37 particles with the screened vortex repulsion K₀(2r) in a periodic 2D cell

37 identical classical particles lie in a periodic cell of area 37, which is a 1 : 3 rectangle. They and their images interact by v(r) = K₀(2r). Enclose e₀, the least value of the energy per particle e.

Bounds, including those on the frustration, are rounded outwards (lower ones down, upper ones up). Gaps come from the printed bounds.

The edges are 3.512, 10.536, and the wave exp(2πik·x) with indices (n₁ n₂) has k² = q/111, where q = 9n₁² + n₂². Take Ewald's split v = s + w with s = ∫ exp(−τr²) exp(−1/τ) dτ/(2τ) over τ > π, and let a hat denote the Fourier transform. Then e = b + ½ Σ s(r) + ½ Σ m ŵ(k). The first sum is over a particle's partners and images, averaged over particles, and the second over k ≠ 0, with m = |Σ exp(2πik·x)|²/1369. The constant is b = [ŵ(0) − w(0)]/2 = 0.355735. Both sums are nonnegative, so e₀ ≥ 0.3557.

A Bravais lattice fits if its reciprocal basis has integer indices with determinant ±37. The best found are:
basis | q | first three r (partners) | ½ Σ s | ½ Σ m ŵ | e, at most
(1 10) (3 −7) | 109, 130 | 0.991 (2), 1.082 (2), 1.174 (2) | 0.00763 | 0.00822 | 0.37159
(3 5) (2 −9) | 106, 117 | 0.977 (2), 1.027 (2), 1.359 (2) | 0.00865 | 0.00935 | 0.37374
(3 −4) (1 11) | 97, 130 | 0.935 (2), 1.082 (2), 1.319 (2) | 0.00943 | 0.01022 | 0.37539
(1 9) (4 −1) | 90, 145 | 0.9 (2), 1.143 (2), 1.277 (2) | 0.01076 | 0.01171 | 0.37821
None of 304 numerical descents beats the first.

Following Delsarte and Yudin, move a function g(x) = Σ g_k cos(2πk·x)/37 from the first sum to the second. Both stay nonnegative if g lies below s summed over images and g_k ≥ −ŵ(k), and the bound rises by [g₀ − g(0)]/2. Linear programs find g, and Taylor bounds on boxes prove the inequality. Gaps are relative to the 0.0159 between b and the upper bound. Unused waves have g_k = 0, so their ½ Σ m ŵ is dropped, which is listed for the best trial on the same scale. The relaxed (dual) optimum can give an unused wave an impossible m ≤ −0.002, and the first with k² < 5.5 is named.
q up to | waves | lower bound | gap | dropped | violated | seconds
37 | 40 | 0.3572 | 91% | 52% | m(2 2) = −0.48 | 0.2
73 | 76 | 0.36168 | 62% | 52% | m(0 9) = −0.085 | 0.3
121 | 128 | 0.36370 | 50% | 21% | m(2 11) = −0.052 | 0.6
244 | 260 | 0.37014 | 9.1% | under 0.1% | m(3 13) = −0.32 | 0.9
373 | 402 | 0.37044 | 7.2% | under 0.1% | m(6 8) = −0.17 | 1.4
549 | 576 | 0.37046 | 7.1% | under 0.1% | m(7 11) = −0.033 | 2.2
So 0.37046 ≤ e₀ ≤ 0.37159.

Some waves of the best certificate, with m averaged over those related by symmetry (uncertified; 0 means zero within the solvers' tolerance):
indices | number | q | k | ŵ | ŵ + g_k | m, relaxed | m, trial
(0 1) | 2 | 1 | 0.095 | 1.02 | 1.03 | 0 | 0
(0 2) | 2 | 4 | 0.190 | 0.753 | 0.756 | 0 | 0
(0 3) | 2 | 9 | 0.285 | 0.492 | 0.493 | 0 | 0
(3 4) | 4 | 97 | 0.935 | 0.00762 | 0.00083 | 0 | 0
(0 10) | 2 | 100 | 0.949 | 0.00681 | 0.0015 | 0 | 0
(2 8) | 4 | 100 | 0.949 | 0.00681 | 0.00098 | 0 | 0
(3 5) | 4 | 106 | 0.977 | 0.00546 | 0.00022 | 0 | 0
(1 10) | 4 | 109 | 0.991 | 0.00489 | 0.00030 | 0 | 0.50
(2 9) | 4 | 117 | 1.027 | 0.00365 | 0 | 0.32 | 0
(3 6) | 4 | 117 | 1.027 | 0.00365 | 0 | 0.35 | 0
(0 11) | 2 | 121 | 1.044 | 0.00316 | 0 | 0.024 | 0
(1 11) | 4 | 130 | 1.082 | 0.00230 | 0 | 0.097 | 0
(3 7) | 4 | 130 | 1.082 | 0.00230 | 0 | 0.033 | 0.50
(2 10) | 4 | 136 | 1.107 | 0.00186 | 0 | 0.19 | 0
(0 12) | 2 | 144 | 1.139 | 0.00141 | 0 | 0.34 | 0
(4 0) | 2 | 144 | 1.139 | 0.00141 | 0 | 0.34 | 0
(3 8) | 4 | 145 | 1.143 | 0.00136 | 0.00011 | 0 | 0
(4 1) | 4 | 145 | 1.143 | 0.00136 | 0 | 0.12 | 0
(4 2) | 4 | 148 | 1.155 | 0.00122 | 3.0×10⁻⁶ | 0 | 0
(1 12) | 4 | 153 | 1.174 | 0.00103 | 0.00038 | 0 | 0
Over all waves, and from unrounded values, the trial's ½ Σ (ŵ + g_k) m is 35% of the gap, with 26% from (1 10), and its pairs' s − g is the rest.

The infinite triangular crystal has e = 0.36994. This cell provably frustrates it, by between 0.00052 and 0.0017 per particle.